Exactly solvable pieces for the spin-1/2 Heisenberg model on the line graph of the hyperkagome lattice, J = (1, 1/2, 1/3)

Spins 1/2 sit on the infinite line graph of the hyperkagome lattice (a site on each of its bonds, with two sites joined if those bonds meet). Its 3D cell has twelve sites (A1 to A12), and A7(0,0,−1) is A7 shifted by (0,0,−1) cells. Each cell's 36 bonds form three symmetry classes:
class 1, J₁ = 1: A1–A2, A1–A4, A2–A4, A3–A6, A3–A8, A5–A9, A5–A11, A6–A8, A7–A10, A7–A12, A9–A11, A10–A12 (making triangles)
class 2, J₂ = 1/2: A1–A3, A1–A7(0,0,−1), A2–A8, A2–A11, A3–A7, A4–A5, A4–A12(0,0,−1), A5–A12(0,−1,−1), A6–A9(−1,0,0), A6–A10, A8–A11(−1,0,0), A9–A10(0,−1,−1) (making chains)
class 3, J₃ = 1/3: A1–A8, A1–A12(0,0,−1), A2–A3, A2–A5, A3–A10, A4–A7(0,0,−1), A4–A11, A5–A10(0,−1,−1), A6–A7, A6–A11(−1,0,0), A8–A9(−1,0,0), A9–A12(0,−1,−1) (making chains)
H = Σ J Sᵢ·Sⱼ counts each bond once, with ħ = 1. Bound the ground-state energy per site, e.

Decimal bounds are rounded outwards (lower ones down, upper ones up). Gaps and percentages come from the printed numbers.

Let cₖ be the mean of ⟨S·S⟩ over class k. The classes have 1, 1 and 1 bonds per site, so e = c₁ + (1/2)c₂ + (1/3)c₃. An operator inequality on a small piece, averaged over its symmetry copies, constrains c₁, c₂ and c₃ in any state. Minimizing e under such constraints gives a lower bound. A piece's sites are numbered as listed, and a sum of spins shares its letter with its quantum number.

Single bonds allow −3/4 ≤ c₁, c₂, c₃ ≤ 1/4, so e ≥ −11/8, with the optimum c = (−3/4, −3/4, −3/4).

Stars.
(a) On the three-arm star {A1, A2, A4, A8}, K = S₂+S₃+S₄ and T = S₁+K give S₁·K = (1/2)T(T+1) − (1/2)K(K+1) − 3/8, with minimum −5/4 at (K, T) = (3/2, 1) (next −3/4 at (1/2, 0), then 1/4 at (1/2, 1)). Its bonds 1–2, 1–3 (class 1) and 1–4 (class 3) give 2c₁ + c₃ ≥ −5/4, which the last optimum's −9/4 violates.
(b) On the four-arm star {A1, A2, A3, A4, A7(0,0,−1)}, K = S₂+S₃+S₄+S₅ and T = S₁+K give S₁·K = (1/2)T(T+1) − (1/2)K(K+1) − 3/8, with minimum −3/2 at (K, T) = (2, 3/2) (next −1 at (1, 1/2), then 0 at (0, 1/2)). Its bonds 1–2, 1–4 (class 1) and 1–3, 1–5 (class 2) give 2c₁ + 2c₂ ≥ −3/2, which the last optimum's −3 violates.
(c) The four-arm star {A1, A2, A4, A8, A12(0,0,−1)} has the levels of (b). Its bonds 1–2, 1–3 (class 1) and 1–4, 1–5 (class 3) give 2c₁ + 2c₃ ≥ −3/2, which the last optimum's −3 violates.
By (a), (b) and (c), e = (1/6)(2c₁ + c₃) + (1/4)(2c₁ + 2c₂) + (1/12)(2c₁ + 2c₃) ≥ −5/24 − 3/8 − 1/8 = −17/24, now at c = (−1/2, −1/4, −1/4).

Simplices.
(d) On the triangle {A1, A2, A4}, T = S₁+S₂+S₃ gives S₁·S₂ + S₁·S₃ + S₂·S₃ = (1/2)T(T+1) − 9/8, with minimum −3/4 at T = 1/2 (next 3/4 at 3/2). Its three bonds of class 1 give 3c₁ ≥ −3/4, which the last optimum's −3/2 violates.
(e) The triangle {A1, A3, A8} has the levels of (d). Its bonds 2–3 (class 1), 1–2 (class 2) and 1–3 (class 3) give c₁ + c₂ + c₃ ≥ −3/4, which the last optimum's −1 violates.
The new optimum also rests on a piece of an earlier kind.
(f) On the two-arm star {A1, A3, A7(0,0,−1)}, K = S₂+S₃ and T = S₁+K give S₁·K = (1/2)T(T+1) − (1/2)K(K+1) − 3/8, with minimum −1 at (K, T) = (1, 1/2) (next 0 at (0, 1/2), then 1/2 at (1, 3/2)). Its two bonds of class 2 give 2c₂ ≥ −1, which the last optimum's −1/2 satisfies.
By (f), (d) and (e), e = (1/12)(2c₂) + (2/9)(3c₁) + (1/3)(c₁ + c₂ + c₃) ≥ −1/12 − 1/6 − 1/4 = −1/2, now at c = (−1/4, −1/2, 0).

Complete multipartite pieces gain nothing, as c = (−1/4, −1/2, 0) still satisfies all 5 inequalities kept for these pieces, which aren't listed here.

Pieces with weighted inner bonds.
(g) On the bow tie {A1, A2, A3, A4, A7(0,0,−1)}, K = S₂+S₃, L = S₄+S₅, M = K+L and T = S₁+M give 2S₁·M + S₄·S₅ + S₂·S₃ = T(T+1) − M(M+1) + (1/2)L(L+1) + (1/2)K(K+1) − 9/4, with minimum −5/2 at (K, L, M, T) = (0, 1, 1, 1/2) and (1, 1, 2, 3/2) (next −3/2 at (0, 0, 0, 1/2) and (1, 1, 1, 1/2)), up to swapping like groups of sites. Its bonds 1–2, 1–4 (class 1), 1–3, 1–5 (class 2) and 2–3, 4–5 (class 3), counted with their weights, give 4c₁ + 4c₂ + 2c₃ ≥ −5/2, which the last optimum's −3 violates.
(h) On the 5-site piece {A1, A2, A3, A4, A8}, K = S₁+S₂, L = S₃+S₄+S₅ and T = K+L give 2K·L + 5S₁·S₂ = T(T+1) − L(L+1) + (3/2)K(K+1) − 15/4, with minimum −15/4 at (K, L, T) = (0, 1/2, 1/2), (0, 3/2, 3/2) and (1, 3/2, 1/2) (next −3/4 at (1, 1/2, 1/2) and (1, 3/2, 3/2)). Its bonds 1–2, 1–4, 2–4 (class 1), 1–3, 2–5 (class 2) and 1–5, 2–3 (class 3), counted with their weights, give 9c₁ + 4c₂ + 4c₃ ≥ −15/4, which the last optimum's −17/4 violates.
By (d), (g) and (h), e = (7/72)(3c₁) + (1/12)(4c₁ + 4c₂ + 2c₃) + (1/24)(9c₁ + 4c₂ + 4c₃) ≥ −7/96 − 5/24 − 5/32 = −7/16, now at c = (−1/4, −3/8, 0).

Trial states give upper bounds.
Point the spins in a plane, with A1 at 0°, A2 at 150°, A3 at 135°, A4 at 255°, A5 at 75°, A6 at 240°, A7 at 315°, A8 at 345°, A9 at 225°, A10 at 60°, A11 at 330°, A12 at 210°, and turn them by 165°, 210° and 135° per cell along the three axes. Then c₁ = (1/6)cos 105° + (1/12)cos 150°, c₂ = (1/48)cos 135° + (1/24)cos 150° + (1/48)cos 165° + (1/6)cos 180° and c₃ = (1/24)cos 0° + (1/24)cos 15° + (1/6)cos 75°, so e ≤ −0.1924.
Put A3, A4, A8, A10, A11 and A12 down and A1, A2, A5, A6, A7 and A9 up, reversing with each step along the first, second or third axis. Then 8 of 12, 12 of 12 and 4 of 12 bonds are antiparallel, so c = (−1/12, −1/4, 1/12) and e ≤ −13/72 < −0.1805.
On each antiparallel bond of class 1 or 2, with i up and j down, now apply exp(−2iθ SˣᵢSʸⱼ), and write s = sin θ, u = cos θ. These gates commute, and a partner of spin S shortens a site's mean spin by u^(2S). Summing 2S over a site's partners gives m = 3 (A1, A2, A3, A5, A8, A9, A10, A12) and 4 (A4, A6, A7, A11). With g = uᵐ⁻¹, a gated bond's ⟨S·S⟩ is multiplied by gᵢgⱼ + s(gᵢ + gⱼ), and any other's by u^(2S) for each partner that its ends don't share:
  c₁ = (1/12)u⁴ − (1/6)u⁵ − (1/6)su² − (1/6)su³
  c₂ = −(1/12)u⁴ − (1/6)u⁵ − (1/3)su² − (1/6)su³
  c₃ = (1/12)u² + (1/12)u⁴ − (1/12)u⁶
At s = 0.37, c ≈ (−0.1559, −0.3333, 0.0804) and e ≤ −0.2957.
Or isolate the bonds {A1, A2}, {A6, A8}, {A9, A11} and {A10, A12} and the bonds {A3, A7} and {A4, A5}, repeated in every cell. Rotation-averaged ground states make all other bonds vanish. So e ≤ (−4 × 3/4 − 2 × 3/8)/12 = −5/16 = −0.3125.

Each row keeps the pieces above it, except in the last column. Gaps run from the exact fractions above to the −5/16 of the product of pieces, relative to its magnitude.
pieces added | inequalities kept for these pieces (the strongest for each left side) | e ≥ | gap | e ≥ from these and single bonds
single bonds | 6 | −1.3750 | 340% | −1.3750
stars | 16 | −0.7084 | 127% | −0.7084
simplices | 2 | −0.5000 | 60% | −0.5417
complete multipartite pieces | 5 | −0.5000 | 60% | −0.9584
pieces with weighted inner bonds | 74 | −0.4375 | 40% | −0.4405
The last column also rests on:
  2c₁ + c₂ + c₃ ≥ −2, from equal weights on the square {A1, A2, A3, A4} (opposite corners first)
  2c₁ + 2c₂ ≥ −2, from equal weights on the square {A1, A8, A2, A3} (opposite corners first)
  4c₁ + c₂ + c₃ ≥ −3/2, from weights 2 (3–4) and 1 (1–3, 1–4, 2–3, 2–4) on the braced square {A3, A4, A1, A2}
  5c₁ + 4c₂ ≥ −11/4, from weights 2 (1–2, 1–3, 1–4, 1–5) and 1 (4–5) on the 5-site piece {A1, A3, A7(0,0,−1), A2, A4}
  for simplices, e = (1/6)c₂ + (2/9)(3c₁) + (1/3)(c₁ + c₂ + c₃) ≥ −1/8 − 1/6 − 1/4 = −13/24
  for complete multipartite pieces, e = (1/6)c₁ + (1/3)(2c₁ + c₂ + c₃) + (1/12)(2c₁ + 2c₂) ≥ −1/8 − 2/3 − 1/6 = −23/24
  for pieces with weighted inner bonds, e = (1/42)(4c₁ + c₂ + c₃) + (1/24)(5c₁ + 4c₂) + (13/168)(9c₁ + 4c₂ + 4c₃) ≥ −1/28 − 11/96 − 65/224 = −37/84
Of the inequalities kept in all rows together, 85 aren't printed above, as no bound in the table needs them.

So −0.4375 ≤ e ≤ −0.3125. The product of pieces, with c = (−1/4, −1/8, 0), leaves slack 0 in (d), 1 in (g) and 1 in (h). Multiplied by 7/72, 1/12 and 1/24, that is 0%, 67% and 33% of the gap of 1/8. With e ≤ −5/16, single bonds and the lettered inequalities force −0.250 ≤ c₁ ≤ 0.032; −0.500 ≤ c₂ ≤ 0.209; c₃ ≥ −0.657.

Varying J₂ alone also uses:
  5c₁ + 4c₂ ≥ −11/4, as above
  5c₁ + 4c₃ ≥ −11/4, from weights 2 (1–2, 1–3, 1–4, 1–5) and 1 (4–5) on the 5-site piece {A1, A8, A12(0,0,−1), A2, A4}
  4c₁ + 7c₂ + 4c₃ ≥ −15/4, from weights 3 (1–2, 1–3, 1–4, 1–5) and 1 (3–4, 3–5, 4–5) on the 5-site piece {A1, A7(0,0,−1), A2, A3, A8}
The bound is then a broken line:
J₂ | optimal c | e ≥
0 to 1/3 | (−1/4, 0, −3/8) | −3/8
1/3 to 14/15 | (−1/4, −3/8, 0) | −1/4 − (3/8)J₂
14/15 to 67/60 | (−9/44, −19/44, 1/44) | −13/66 − (19/44)J₂
67/60 to 2 | (−3/20, −1/2, 7/80) | −29/240 − (1/2)J₂